Is there a gap in a qubit chain with the moves 001 ↔ 011 ↔ 100 and 101 ↔ 110?

Each site of an infinite chain has the states |0⟩, |1⟩, and H = Σhᵢ, where hᵢ acts on 3 consecutive sites as P₁ + P₂ + (1/2)P₃, with orthogonal projectors on
P₁: 2|001⟩ + 3|011⟩ + |100⟩
P₂: |101⟩ + 2|110⟩
P₃: the span of |010⟩, |111⟩
Bound Δ, the infimum of the positive spectrum over all finite defects and domain walls between zero-energy states.

All bounds are rounded outwards (lower ones down, upper ones up). The percentage width comes from the printed bounds, as does the percentage after “at least”, which is rounded down.

Up to period 3, the repeating pattern on which no term acts is 0.

Upper bounds. H maps a finite defect in such patterns only to other shapes and positions of it, and any positive level among these is at least Δ (z is the Bloch phase per step, tried at ±1). A search of hundreds of defects for low levels gave this example:
- …000 10010011 000… reaches more than 1000 shapes. Keeping 3, 10, 40, 200, 1000 of them, always adding the narrowest neighbour (widths up to 8, 8, 8, 9, 11), and minimizing ⟨H²⟩/⟨H⟩, which ignores zero modes, gives Δ ≤ 2.78, 0.649, 0.600, 0.598, 0.598, the last at z = 1.

On 4 sites, h₁+h₂ splits the strings on which it acts into connected classes:
the 10 strings connected to 0001: eigenvalues 0.00314, 0.0511, 0.324, 0.440, …
0010 0101 0110 1000: [[55,0,30,10], [0,49,28,0], [30,28,101,15], [10,0,15,5]]/70, characteristic polynomial 140x⁴ − 420x³ + 349x² − 87x + 2, eigenvalues 0.0255, 0.410, 0.755, 1.81
1111: 1

On 5 sites, h₁+h₂+h₃ has these classes:
the 30 strings connected to 00001: eigenvalues 0.0272, 0.0362, 0.0633, 0.324, …
11111: 3/2

A short certificate, checked exactly, is M = 0.27{h₁,h₂} + 0.66{h₂,h₃} + 0.07{h₃,h₄} + 0.4{h₁,h₃} + 0.6{h₂,h₄} + {h₁,h₄} + ΣᵢΣ_P aᵢ(P) g(P) Pᵢ ≥ 0, where h = Σg(P) P:
projector | g | a₁, a₂, a₃, a₄ | g − Σa
P₁ | 1 | 0.28, −0.05, 0.4, 0.09 | 0.28
P₂ | 1 | 0.11, 0.42, 0.22, −0.03 | 0.28
P₃ | 1/2 | 0.02, 0.12, −0.01, 0.09 | 0.28
The anticommutators have total weight 1 at each distance up to 3, as in H², and farther terms commute and have products ≥ 0. So the translates of M add up to at most H² − 0.28H, and Δ ≥ 0.28.

Lower bounds. Let εₘ be the least nonzero level of m consecutive terms with open ends. Terms more than 2 apart commute, so their products are ≥ 0, and ‖h‖ ≤ 1. Squaring the block and adding its translates, as Knabe did, then gives Δ ≥ (mεₘ − 2²)/(m − 2), which no length below makes positive. More flexibly, a semidefinite program makes Σᵢⱼhᵢhⱼ/(m − |i − j|) − γΣhᵢ/m + Y⊗1 − 1⊗Y ≥ 0 on the block, where Y acts on the excited states of m − 1 terms, within each class of strings that they connect. Over all translates Y cancels and only distant products are missing, so H² ≥ γH and Δ ≥ γ.
m | largest matrix | εₘ ≥ | in the class of | unknowns in Y | γ | seconds
3 | 30 | 0.0272 | 00001 | 66 | 0.447 | 0.02
4 | 62 | 0.0283 | 000001 | 466 | 0.519 | 0.1
5 | 126 | 0.0284 | 0000001 | 1954 | 0.521 | 2
6 | 254 | 0.0284 | 00000001 | 8002 | 0.521 | 84

What mattered at m = 5. Each version of that inequality is limited by a worst block state (uncertified), whose products at distance 0, 1, … add up to about the best γ, in units of its energy. With Y = 0 it has 44, 50, 5, 1, <1% of its energy on successive terms, whereas Y forces equal shares.
version | % of its energy in the leading parts of h | products by distance | γ
Y = 0 | P₁: 46, P₂: 32, P₃: 22 | 0.888, −1.010, −0.080, 0.011, 0.001 | none
no products beyond distance 2 | P₃: 90, P₂: 8, P₁: 2 | 0.553, −0.067, 0.023 | 0.508
full | P₃: 92, P₂: 5, P₁: 3 | 0.539, −0.039, 0.016, 0.005, 0.001 | 0.521

So 0.521 ≤ Δ ≤ 0.598, a width of 13% of the upper bound. The level ε₆ ≤ 0.0285, with 42, 52, 5, 1, <1, ≈0% of its energy on successive terms, lies at least 94% below Δ: the ends put it inside the bulk gap.